A particle in a polyomino of 16 squares

· · · · A · ·
B C D E F G H
I J K L M N ·
· O · · P · ·

A to P are unit squares. Bound the lowest eigenvalue λ of the continuum −∇² in the lettered region, with ψ = 0 on its walls. Which shared edges matter most to the lower bound?

Bounds are rounded outwards (lower ones down, upper ones up). Gaps, losses and percentages come from the printed bounds.

Enlarging the region lowers λ, so the enclosing 7×4 box gives λ ≥ π²(1/49 + 1/16) ≥ 0.8182. Rounding it into a disc of the same area 16 also lowers it (Faber–Krahn), so λ ≥ 2.4048²π/16 ≥ 1.135. Along a wall-to-wall chord of length ℓ, the kinetic energy is at least π²/ℓ² per unit probability. Summed over the axis-parallel chords through a point, 1/ℓ² is 1/49 + 1/16 = 65/784 in F; 1/36 + 1/16 = 13/144 in M; 1/49 + 1/9 = 58/441 in C; 1/36 + 1/9 = 5/36 in J; 1/49 + 1/4 = 53/196 in B, D, E and G; 1/36 + 1/4 = 5/18 in I, K, L and N; and no less in A, H, O and P. So λ ≥ 65π²/784 ≥ 0.8182.

The inscribed 6×2 rectangle BCDEFGIJKLMN gives λ ≤ 5π²/18 ≤ 2.742. A better trial state mixes the normalized ground states of three rectangles, each extended by zero: u₁ on BCDEFGIJKLMN (6×2, level 2.742), u₂ on AFMP (1×4, level 10.49) and u₃ on CJO (1×3, level 10.97). Where they overlap, (∫uᵢuⱼ, ∫∇uᵢ·∇uⱼ) is (0.309, 0.277) for u₁u₂; (0.295, 0.406) for u₁u₃. These are rounded to the safe side, and ψ = 25u₁ + 2u₂ + u₃ has ∫ψ² ≥ 675.65 and ∫|∇ψ|² ≤ 1814.68, so λ ≤ 2.686.

Hersch's method gives each shared edge its own number p, and adds p∫ψ² over that edge to the energy on one side and −p∫ψ² on the other, which changes nothing in total. Each square then separates into intervals with these Robin coefficients at their ends (∞ at walls), and λ is at least the lowest square's level. The table gives each interval's two coefficients and its ground state, with rounded constants and coordinates measured within the square, and adds up the exact levels, each rounded down.

square | x ends: ground state | y ends: ground state | level ≥
A | (∞, ∞): sin(πx) | (−2.76, ∞): sinh(2.74(1−y)) | 9.869 − 7.491 = 2.378
B | (∞, −0.85): sin(0.661x) | (−0.25, ∞): sin(1.39(1−y)) | 0.436 + 1.941 = 2.377
C | (0.85, −0.34): sin(0.434x + 0.47) | (−0.14, ∞): sin(1.48(1−y)) | 0.188 + 2.179 = 2.367
D | (0.34, −0.22): sin(0.208x + 0.55) | (−0.07, ∞): sin(1.52(1−y)) | 0.043 + 2.325 = 2.368
E | (0.22, −0.26): cosh(0.314x + 0.87) | (0, ∞): cos(πy/2) | −0.099 + 2.467 = 2.368
F | (0.26, 0.92): cos(0.999x − 0.25) | (0, 2.76): cos(1.17y) | 0.997 + 1.368 = 2.365
G | (−0.92, 2.76): sinh(0.662(1−x) + 0.24) | (0.18, ∞): sin(1.68(1−y)) | −0.439 + 2.814 = 2.375
H | (−2.76, ∞): sinh(2.74(1−x)) | (∞, ∞): sin(πy) | −7.491 + 9.869 = 2.378
I | (∞, −1.18): sinh(0.748x) | (∞, 0.25): sin(1.72y) | −0.560 + 2.942 = 2.382
J | (1.18, −0.03): cos(0.891x − 0.92) | (2.76, 0.14): sin(1.26y + 0.43) | 0.793 + 1.575 = 2.368
K | (0.03, −0.24): cosh(0.483x + 0.062) | (∞, 0.07): sin(1.61y) | −0.234 + 2.605 = 2.371
L | (0.24, −0.27): cosh(0.309x + 1.0) | (∞, 0): sin(πy/2) | −0.096 + 2.467 = 2.371
M | (0.27, 0.9): cos(0.998x − 0.26) | (2.76, 0): cos(1.17(1−y)) | 0.996 + 1.368 = 2.364
N | (−0.9, ∞): sin(0.542(1−x)) | (∞, −0.18): sin(1.45y) | 0.294 + 2.093 = 2.387
O | (∞, ∞): sin(πx) | (∞, −2.76): sinh(2.74y) | 9.869 − 7.491 = 2.378
P | (∞, ∞): sin(πx) | (∞, −2.76): sinh(2.74y) | 9.869 − 7.491 = 2.378

Hence λ ≥ 2.364, set by M. Subdividing tightens this. Each row below uses the optimal p on its grid for the lower bound, and Rayleigh–Ritz with piecewise biquadratic functions for the upper one. Graded parts grow as 1:3:5:… from both ends.

parts per side | numbers p | functions | lower | upper | gap/upper | time
1 | 20 | 41 | 2.369 | 2.539 | 6.7% | 6 ms
2 equal | 104 | 209 | 2.405 | 2.511 | 4.2% | 20 ms
4 equal | 464 | 929 | 2.450 | 2.502 | 2.1% | 50 ms
8 equal | 1952 | 3905 | 2.474 | 2.498 | 0.96% | 0.2 s
8 graded | 1952 | 3905 | 2.484 | 2.496 | 0.48% | 0.2 s
16 graded | 8000 | 16001 | 2.4919 | 2.4951 | 0.13% | 0.7 s

The certificate's 2.364 closes 90% of the gap between Faber–Krahn's 1.135 and the upper bound 2.4951.

The undivided squares give 2.369 with optimal p. Here one edge at a time is held at p = 0, a plain Neumann cut, and the others are re-optimized.

edge | size of its best p | λ ≥ | loss
M–P | 2.76 | 2.009 | 0.360
A–F | 2.76 | 2.011 | 0.358
J–O | 2.76 | 2.142 | 0.227
F–G | 0.92 | 2.247 | 0.122
M–N | 0.91 | 2.249 | 0.120
I–J | 1.19 | 2.300 | 0.069
G–H | 2.76 | 2.320 | 0.049
E–F | 0.27 | 2.344 | 0.025
L–M | 0.27 | 2.345 | 0.024
B–C | 0.85 | 2.351 | 0.018
C–D | 0.34 | 2.359 | 0.010
K–L | 0.24 | 2.359 | 0.010
D–E | 0.22 | 2.361 | 0.008
G–N | 0.18 | 2.366 | 0.003

No other edge costs more than the last row.